A one-dimensional cluster A₃B₂ with contact forces

The real line holds three bosons A of mass 2 and two bosons B of mass 1. H = Σpᵢ²/2mᵢ + Σgᵢⱼδ(xᵢ − xⱼ) over ten pairs (ħ = 1), where g(AA) = −2, g(AB) = −3 and g(BB) = 0. Is A₃B₂ stable, and where is the bottom E of its spectrum?

Decimal bounds, including those on the margin of stability, are rounded outwards (lower ones down, upper ones up). Percentages come from the printed bounds.

A pair of reduced mass μ has the cusp exp(−κ|x|), with κ = −μg: κ(AA) = 2 × 1 = 2, κ(AB) = 3 × 2/3 = 2 and κ(BB) = 0 × 1/2 = 0. So A₂ is bound at −½ × 2 × 2 = −2 and AB is bound at −½ × 2 × 3 = −3.

Hall–Post: the internal kinetic energy is the sum of the pairs' relative ones with weights (mᵢ + mⱼ)/8, and each weight divides that pair's energy. That gives E ≥ −3 × 2/(1/2) − 6 × 3/(3/8) = −60.

Barta: E is at least the least Hψ/ψ of any positive ψ. The product ψ of the ten cusps cancels every δ, and decays in each gap at the rate a = Σκ of the pairs spanning it. With vᵢ = −∂ᵢ ln ψ/mᵢ, the six orderings up to reflection have
ordering | a | v | Hψ/ψ = −Σ½mv² | probability
AAABB | 8, 12, 12, 6 | −4, −2, 0, 6, 6 | −16 − 4 − 18 − 18 = −56 | 25/151
AABAB | 8, 12, 10, 6 | −4, −2, 2, 2, 6 | −16 − 4 − 2 − 4 − 18 = −44 | 30/151
AABBA | 8, 12, 10, 8 | −4, −2, 2, 2, 4 | −16 − 4 − 2 − 2 − 16 = −40 | 45/302
ABAAB | 8, 10, 10, 6 | −4, −2, 0, 2, 6 | −16 − 2 − 4 − 18 = −40 | 36/151
ABABA | 8, 10, 10, 8 | −4, −2, 0, 2, 4 | −16 − 2 − 2 − 16 = −36 | 27/302
BAAAB | 6, 10, 10, 6 | −6, −2, 0, 2, 6 | −18 − 4 − 4 − 18 = −44 | 24/151
The least value, in AAABB, proves E ≥ −56. The probabilities go as 1/Πa, halved for ABABA and BAAAB with no separate mirror image, and averaging gives E ≤ −6602/151 ≤ −43.7218.

The v need not be a gradient. Squaring ∂ᵢ + mᵢvᵢ proves E ≥ −max Σ½mv² whenever the separation speeds of two neighbours, before and after their exchange, add up to at least −2g: 4 for AA, 6 for AB and 0 for BB. The optimum rounds to this, with v reversed and negated in mirror images.
ordering | v | Σ½mv²
AAABB | −3.74, −1.74, 0.26, 5.2, 5.2 | 44.1228
AABAB | −4.02, −2.02, 1.4, 2.46, 5.8 | 44.0924
AABBA | −4.1, −2.1, 1.78, 1.78, 4.44 | 44.102
ABAAB | −4.31, −2.32, 0.26, 2.26, 5.93 | 44.02495
ABABA | −4.45, −2.12, 0, 2.12, 4.45 | 44.0994
BAAAB | −6.01, −2, 0, 2, 6.01 | 44.1201
In ABAAB, for instance, AB has 1.99 + 4.01 = 6 with BAAAB, BA has 2.58 + 3.42 = 6 with AABAB, AA has 2 × 2 = 4 and AB has 3.67 + 2.33 = 6 with ABABA. Hence E ≥ −44.1228.

For an upper bound, let the rate in a gap depend freely on the two groups that it separates: a = 8.2 for A–A₂B₂, 5.8 for B–A₃B, 12 for A₂–AB₂, 10.3 for AB–A₂B and 11.2 for B₂–A₃.
ordering | probability | v | Σ½mv² | contacts Σga
AAABB | 0.1829 | −4.1, −1.9, 0.4, 5.4, 5.8 | 51.98 | −16.4 − 24 − 33.6 = −74
AABAB | 0.1989 | −4.1, −1.9, 1.7, 2.25, 5.8 | 43.75 | −16.4 − 36 − 30.9 − 17.4 = −100.7
AABBA | 0.1407 | −4.1, −1.9, 1.7, 2.1, 4.1 | 40.88 | −16.4 − 36 − 24.6 = −77
ABAAB | 0.2317 | −4.1, −2.1, 0, 2.25, 5.8 | 40.90 | −24.6 − 30.9 − 20.6 − 17.4 = −93.5
ABABA | 0.0820 | −4.1, −2.1, 0, 2.1, 4.1 | 38.03 | −24.6 − 30.9 − 30.9 − 24.6 = −111
BAAAB | 0.1638 | −5.8, −2.25, 0, 2.25, 5.8 | 43.77 | −17.4 − 20.6 − 20.6 − 17.4 = −76
The unrounded entries give E ≤ −43.8875, and sums of 3, 8 and 24 such functions, with identical particles told apart and then symmetrized, give −43.9255, −43.9627 and −43.9767 (3.9 s).

Against E ≤ −43.9767, relative gaps are 36% for Hall–Post, 27% for Barta and 0.26% for the unrounded v, whose bound is −44.0899 (50 ms). Uncertified, the optimum's multipliers (and the trial state) give probability 0.223 (0.229) to ABAAB, 0.202 (0.204) to AABAB and 0.208 (0.195) to AAABB, the trial state's three likeliest orderings, while ⟨δ⟩ is 4.03 (4.06) for AA, 3.56 (3.53) for AB and 2.49 (2.51) for BB.

The same bound on the fragments gives thresholds of at least −25.2463 for B + A₃B, at least −20.3293 for A + A₂B₂, at least −13.7621 for AB + A₂B, at least −8.1767 for A₂ + AB₂ and −8 for B₂ + A₃. So A₃B₂ is stable, by at least 18.7304, or about 43% of |E|.